The curvature of the energy in N for hard-core bosons on a graph of seven sites and eight bonds

The bonds ⟨ij⟩ are 1–2, 1–3, 2–3, 3–4, 4–5, 5–6, 5–7, 6–7. N bosons, at most one to a site, have H = Σ [V nᵢnⱼ − t(bᵢ†bⱼ + bⱼ†bᵢ)]. With E(N) the lowest eigenvalue, is G = E(N + 1) + E(N − 1) − 2E(N) positive?
  (a) N = 2; t = 3; V = 1
  (b) N = 2; t = 3; V = 4

Bounds are rounded outwards (lower ones down, upper ones up). Percentages come from the rounded numbers as printed.

(a) Take N = 1. No off-diagonal element is positive, so by Perron–Frobenius some ground state is nonnegative and has every symmetry. Up to the site permutations (1 6 2 7)(3 5) and (1 2), the amplitudes (with their weights) are ψ₁ on 1000000 (4), ψ₂ on 0010000 (2), ψ₃ on 0001000 (1). The weight w counts the configurations that share an amplitude. H is symmetric for the squared norm Σ wψ², and ⟨H⟩ = Σ wψ(Hψ)/Σ wψ². On the amplitudes, H acts as
  (Hψ)₁ = −3ψ₁ − 3ψ₂
  (Hψ)₂ = −6ψ₁ − 3ψ₃
  (Hψ)₃ = −6ψ₂
For any positive ψ, the lowest level is a weighted average of the entry-by-entry ratios Hψ/ψ, as the overlap of ψ with that nonnegative ground state shows. So the least ratio is a lower bound (Barta), while ⟨H⟩ is an upper bound. ψ = (26, 35, 30) gives Hψ = (−183, −246, −210), with ratios of about −7.04, −7.03, −7. The least gives E(1) ≥ −183/26 ≥ −7.0385, and ⟨H⟩ = (−19032 − 17220 − 6300)/(2704 + 2450 + 900) = −7092/1009 ≤ −7.0287.

Take N = 2. The amplitudes (with their weights) are ψ₁ on 1100000 (2), ψ₂ on 1010000 (4), ψ₃ on 1001000 (4), ψ₄ on 1000100 (4), ψ₅ on 1000010 (4), ψ₆ on 0011000 (2), ψ₇ on 0010100 (1). Now
  (Hψ)₁ = ψ₁ − 6ψ₂
  (Hψ)₂ = −3ψ₁ − 2ψ₂ − 3ψ₃
  (Hψ)₃ = −3ψ₂ − 3ψ₃ − 3ψ₄ − 3ψ₆
  (Hψ)₄ = −3ψ₃ − 3ψ₄ − 6ψ₅ − 3ψ₇
  (Hψ)₅ = −6ψ₄ − 6ψ₅
  (Hψ)₆ = −6ψ₃ + ψ₆ − 3ψ₇
  (Hψ)₇ = −12ψ₄ − 6ψ₆
ψ = (3, 6, 17, 34, 29, 16, 39) gives Hψ = (−33, −72, −219, −444, −378, −203, −504), with ratios of about −11, −12, −12.88, −13.06, −13.03, −12.69, −12.92. The least gives E(2) ≥ −222/17 ≥ −13.0589, and ⟨H⟩ = (−198 − 1728 − 14892 − 60384 − 43848 − 6496 − 19656)/(18 + 144 + 1156 + 4624 + 3364 + 512 + 1521) ≤ −12.9819.

Take N = 3. The amplitudes (with their weights) are ψ₁ on 1110000 (2), ψ₂ on 1101000 (2), ψ₃ on 1100100 (2), ψ₄ on 1100010 (4), ψ₅ on 1011000 (4), ψ₆ on 1010100 (4), ψ₇ on 1010010 (8), ψ₈ on 1001100 (4), ψ₉ on 1001010 (4), ψ₁₀ on 0011100 (1). Now
  (Hψ)₁ = 3ψ₁ − 3ψ₂
  (Hψ)₂ = −3ψ₁ + ψ₂ − 3ψ₃ − 6ψ₅
  (Hψ)₃ = −3ψ₂ + ψ₃ − 6ψ₄ − 6ψ₆
  (Hψ)₄ = −3ψ₃ − 2ψ₄ − 6ψ₇
  (Hψ)₅ = −3ψ₂ − ψ₅ − 3ψ₆
  (Hψ)₆ = −3ψ₃ − 3ψ₅ − 2ψ₆ − 6ψ₇ − 3ψ₈
  (Hψ)₇ = −3ψ₄ − 3ψ₆ − 5ψ₇ − 3ψ₉
  (Hψ)₈ = −3ψ₆ − 2ψ₈ − 6ψ₉ − 3ψ₁₀
  (Hψ)₉ = −6ψ₇ − 6ψ₈ − 6ψ₉
  (Hψ)₁₀ = −12ψ₈ + 2ψ₁₀
ψ = (2, 7, 16, 15, 7, 23, 23, 27, 35, 20) gives Hψ = (−15, −89, −233, −216, −97, −334, −334, −393, −510, −284), with ratios of about −7.5, −12.71, −14.56, −14.4, −13.86, −14.52, −14.52, −14.56, −14.57, −14.2. The least gives E(3) ≥ −102/7 ≥ −14.5715, and ⟨H⟩ = (−60 − 1246 − 7456 − 12960 − 2716 − 30728 − 61456 − 42444 − 71400 − 5680)/(8 + 98 + 512 + 900 + 196 + 2116 + 4232 + 2916 + 4900 + 400) ≤ −14.5070.

Hence G ≥ −14.5715 − 7.0385 − 2·(−12.9819) = 4.3538 and G ≤ −14.507 − 7.0287 − 2·(−13.0589) = 4.5821, a range of 5.2% of the uncertified numerical value 4.431. So G > 0, and at any chemical potential μ strictly between −5.9434 and −1.5896, E − μN is lower at N = 2 than at 1 or 3.

(b) Take N = 1. Up to the site permutations (1 6 2 7)(3 5) and (1 2), the amplitudes (with their weights) are ψ₁ on 1000000 (4), ψ₂ on 0010000 (2), ψ₃ on 0001000 (1). Now
  (Hψ)₁ = −3ψ₁ − 3ψ₂
  (Hψ)₂ = −6ψ₁ − 3ψ₃
  (Hψ)₃ = −6ψ₂
ψ = (26, 35, 30) gives Hψ = (−183, −246, −210), with ratios of about −7.04, −7.03, −7. The least gives E(1) ≥ −183/26 ≥ −7.0385, and ⟨H⟩ = (−19032 − 17220 − 6300)/(2704 + 2450 + 900) = −7092/1009 ≤ −7.0287.

Take N = 2. The amplitudes (with their weights) are ψ₁ on 1100000 (2), ψ₂ on 1010000 (4), ψ₃ on 1001000 (4), ψ₄ on 1000100 (4), ψ₅ on 1000010 (4), ψ₆ on 0011000 (2), ψ₇ on 0010100 (1). Now
  (Hψ)₁ = 4ψ₁ − 6ψ₂
  (Hψ)₂ = −3ψ₁ + ψ₂ − 3ψ₃
  (Hψ)₃ = −3ψ₂ − 3ψ₃ − 3ψ₄ − 3ψ₆
  (Hψ)₄ = −3ψ₃ − 3ψ₄ − 6ψ₅ − 3ψ₇
  (Hψ)₅ = −6ψ₄ − 6ψ₅
  (Hψ)₆ = −6ψ₃ + 4ψ₆ − 3ψ₇
  (Hψ)₇ = −12ψ₄ − 6ψ₆
ψ = (2, 4, 14, 31, 27, 11, 34) gives Hψ = (−16, −44, −180, −399, −348, −142, −438), with ratios of about −8, −11, −12.86, −12.87, −12.89, −12.91, −12.88. The least gives E(2) ≥ −142/11 ≥ −12.9091, and ⟨H⟩ = (−64 − 704 − 10080 − 49476 − 37584 − 3124 − 14892)/(8 + 64 + 784 + 3844 + 2916 + 242 + 1156) ≤ −12.8604.

Take N = 3. The amplitudes (with their weights) are ψ₁ on 1110000 (2), ψ₂ on 1101000 (2), ψ₃ on 1100100 (2), ψ₄ on 1100010 (4), ψ₅ on 1011000 (4), ψ₆ on 1010100 (4), ψ₇ on 1010010 (8), ψ₈ on 1001100 (4), ψ₉ on 1001010 (4), ψ₁₀ on 0011100 (1). Now
  (Hψ)₁ = 12ψ₁ − 3ψ₂
  (Hψ)₂ = −3ψ₁ + 4ψ₂ − 3ψ₃ − 6ψ₅
  (Hψ)₃ = −3ψ₂ + 4ψ₃ − 6ψ₄ − 6ψ₆
  (Hψ)₄ = −3ψ₃ + ψ₄ − 6ψ₇
  (Hψ)₅ = −3ψ₂ + 5ψ₅ − 3ψ₆
  (Hψ)₆ = −3ψ₃ − 3ψ₅ + ψ₆ − 6ψ₇ − 3ψ₈
  (Hψ)₇ = −3ψ₄ − 3ψ₆ − 2ψ₇ − 3ψ₉
  (Hψ)₈ = −3ψ₆ + ψ₈ − 6ψ₉ − 3ψ₁₀
  (Hψ)₉ = −6ψ₇ − 6ψ₈ − 6ψ₉
  (Hψ)₁₀ = −12ψ₈ + 8ψ₁₀
ψ = (1, 4, 11, 11, 4, 17, 19, 24, 39, 14) gives Hψ = (0, −44, −136, −136, −43, −214, −239, −303, −492, −176), with ratios of about 0, −11, −12.36, −12.36, −10.75, −12.59, −12.58, −12.625, −12.62, −12.57. The least gives E(3) ≥ −101/8 = −12.625, and ⟨H⟩ = (−352 − 2992 − 5984 − 688 − 14552 − 36328 − 29088 − 76752 − 2464)/(2 + 32 + 242 + 484 + 64 + 1156 + 2888 + 2304 + 6084 + 196) ≤ −12.5780.

Hence G ≥ −12.625 − 7.0385 − 2·(−12.8604) = 6.0573 and G ≤ −12.578 − 7.0287 − 2·(−12.9091) = 6.2115, a range of 2.5% of the numerical value 6.119. So G > 0, and at any chemical potential μ strictly between −5.8219 and 0.2354, E − μN is lower at N = 2 than at 1 or 3.